Making a bootstrap see the offset charge of a Cooper-pair box with Josephson energy −2 cos φ − cos 3φ

An island has H = 4(n − g)² + V in units of e²/2C, with V = −2 cos φ − cos 3φ and offset charge g = 0.25. The phase has period 2π, and n = −i d/dφ counts Cooper pairs, with no cut-off. Bound the ground energy E₀.

Bounds, including those on the charging energy, ε and the shift, are rounded outwards (lower ones down, upper ones up). Gaps and percentages come from the printed numbers.

The charging energy is 4n² − 2n + 0.25. With u = exp(iφ), n − g has the same commutators as n, so squares alone can't prove more than the ground energy at g = 0. But charges are integers, which makes P = n(n − 1) nonnegative.

Subtracting
  0.7n(n − 1)
leaves the charging energy 3.3n² − 1.3n + 0.25, which is at least 0.1219 for all real n. Its offset can only raise the energy, so E₀ ≥ 0.1219 + min ε, where ε is the local energy of any exp F under 3.3n² + V. Take
  F = 0.5 cos φ + 0.03 cos 3φ
  ∂F = −0.5 sin φ − 0.09 sin 3φ
  ε = −0.425865 − 0.35 cos φ + 0.264 cos 2φ − 0.109 cos 3φ + 0.1485 cos 4φ + 0.013365 cos 6φ
A sum of squares proves ε ≥ −0.75, so E₀ ≥ −0.6281. On the charge states −1, 0, 1, 2,
  H = [6.25, −1, 0, −0.5; −1, 0.25, −1, 0; 0, −1, 2.25, −1; −0.5, 0, −1, 12.25],
and the vector (0.16, 1, 0.41, 0.04) gives E₀ ≤ −0.310.

Level L imposes ⟨O†O⟩ ≥ 0 on products of up to L of V's exponentials, or up to L − 1 and one charge, and ⟨O†PO⟩ ≥ 0 on products of up to L − 1. The duals are checked exactly. The gap is the distance to the best upper bound, relative to the shift E₀(g) − E₀(0) ≈ 0.146.

L | free moments | lower bound without P | with P | gap | seconds
1 | 9 | −0.63 | −0.61 | 1.9 | 0.02
2 | 26 | −0.4769 | −0.3353 | 0.035 | 0.03
3 | 44 | −0.4762922 | −0.3302485 | 5.7×10⁻⁵ | 0.1
4 | 62 | −0.47629182 | −0.33024018 | 6.8×10⁻⁸ | 0.3

A trial state with |n| ≤ 30 gives E₀ ≤ −0.33024017. At g = 0, the last bound without P and a similar trial state put E₀(0) in [−0.47629182, −0.47629181], so the shift lies in [0.14605163, 0.14605165]. At level 2 the heaviest term with P is about 1.7 O†PO, with O ≈ 1 − 0.1u − 0.2u⁻¹, rounded to tenths and without any smaller terms.

kept at level 3 (selected cases) | lower bound | part of the full gain
no P | −0.4763 | 0%
only ⟨P⟩ ≥ 0 | −0.4372 | 26.8%
⟨O†PO⟩ with up to one exponential | −0.3333 | 97.9%
everything | −0.3303 | 100%

The last optimum without P has ⟨n⟩ = g and ⟨n(n − 1)⟩ = −0.084, which no integer charge allows.

As the offset varies:

g | E₀, from level 3 and a trial state
0.1 | [−0.450854, −0.450846]
0.2 | [−0.379084, −0.379076]
0.3 | [−0.277121, −0.277110]
0.4 | [−0.179188, −0.179184]
0.5 | [−0.136610, −0.136609]